Exact dimer ground states of a spin-(1, 1, ½, ½) chain with two dimers per cell

Each cell n ∈ ℤ has spins aₙ, bₙ, cₙ and dₙ of lengths 1, 1, ½ and ½ (ħ = 1), in that order. With Tₙ = aₙ + bₙ and Uₙ = cₙ + dₙ,

H = D + λV, D = Σₙ [0.5 Tₙ² + 0.5 Uₙ²], V = Σₙ [dₙ·Tₙ₊₁ + cₙ·Tₙ + dₙ·Tₙ].

Singlets on these dimers have energy 0. Bracket the range −λ₋ ≤ λ ≤ λ₊ in which no state is lower.

Bounds are rounded outwards (lower ones down, upper ones up), but values after ≈ are rounded to the nearest. Percentages come from the printed bounds.

If C is a spin, or a sum of spins, outside a dimer of total spin T, and has length at most ℓ, then −r T²/2 ≤ C·T ≤ ℓ T²/2, with r = 1 for ℓ = ½ and ℓ + 1 otherwise, the triplet being the worst case. H ≥ 0 as long as each dimer's term in D pays for its terms in λV.

For λ > 0, the terms of V, grouped by dimer, obey (dₙ₋₁ + cₙ + dₙ)·Tₙ ≥ −(5/2) Tₙ²/2, so λ₊ ≥ 2/5. H is also the sum of the translates of

0.5 T₂² + 0.5 U₂² + λ[d₁·T₂ + c₂·T₂ + d₂·T₂],

which on d₁…d₂ first turns negative at |λ| = 0.8000 for total spin ½, 1.3333 for 3/2 and 8.0000 for 5/2 (and no sooner for any other), so λ₊ ≥ 0.8.

Any state with ⟨λV⟩ < 0 wins once |λ| > ⟨D⟩/|⟨V⟩|. Trial states that gained little or nothing are left out. As a product state that repeats every two cells, couple a₁ + c₁ (spin 3/2) with b₁ to total spin ½, pointing up, so that ⟨a₁·b₁⟩ = −5/3, ⟨b₁·c₁⟩ = −5/6, ⟨aᶻ₁⟩ = 5/9, ⟨cᶻ₁⟩ = 5/18 and ⟨bᶻ₁⟩ = −1/3; couple d₁ + c₂ (spin 1) with a₂ to a singlet, so that, for example, ⟨d₁·a₂⟩ = −1; couple b₂ with d₂ to total spin ½, pointing up, so that ⟨b₂·d₂⟩ = −1, ⟨bᶻ₂⟩ = 2/3 and ⟨dᶻ₂⟩ = −1/6. Per cell this has ⟨D⟩ = 23/12 and ⟨V⟩ = −91/54, so λ₊ ≤ 207/182 ≈ 1.1374. The best state of a finite run, with singlets elsewhere, gives λ₊ ≤ 1 on a₁…d₁ (total spin 0), 0.8835 on c₁…d₂ (0) and 0.8743 on c₁…d₃ (0). Matrix-product states of bond dimension χ give λ₊ ≤ 1.8346/2.1778 ≤ 0.8425 (χ = 8) and 1.8324/2.1779 ≤ 0.8414 (χ = 16). Sharing each term among its copies in a cluster, equally or optimally, gives these lower bounds on λ₊:

best cluster tried of each length | equal shares | optimized | short of 0.8414 by | time
d₁…d₂ | 0.7999 | 0.8 | 4.9% | 0.03 s
d₁…a₃ | 0.7999 | 0.7999 | 4.9% | 0.03 s
d₁…b₃ | 0.666 | 0.8099 | 3.7% | 0.07 s
d₁…c₃ | 0.7499 | 0.8099 | 3.7% | 0.2 s
d₁…d₃ | 0.7999 | 0.829 | 1.5% | 0.7 s
d₁…a₄ | 0.7999 | 0.829 | 1.5% | 8 s

So 0.829 ≤ λ₊ ≤ 0.8414. The lower bound comes from the row d₁…d₃, and the upper from the state with χ = 16, by separate certificates that are not printed.

For λ < 0, the terms of −V, grouped by dimer, obey −(dₙ₋₁ + cₙ + dₙ)·Tₙ ≥ −(3/2) Tₙ²/2, so λ₋ ≥ 2/3. H is also the sum of the translates of

0.5 T₂² + 0.5 U₂² + λ[d₁·T₂ + c₂·T₂ + d₂·T₂],

which on d₁…d₂ first turns negative at |λ| = 2.0000 for total spin 3/2, 4/3 for 5/2 and 4/3 for 7/2 (and no sooner for any other), so λ₋ ≥ 4/3.

As a product state that repeats every cell, point a₁, b₁, c₁, d₁ up. Per cell this has ⟨D⟩ = 4 and ⟨V⟩ = 3, so λ₋ ≤ 4/3. So λ₋ = 4/3 exactly.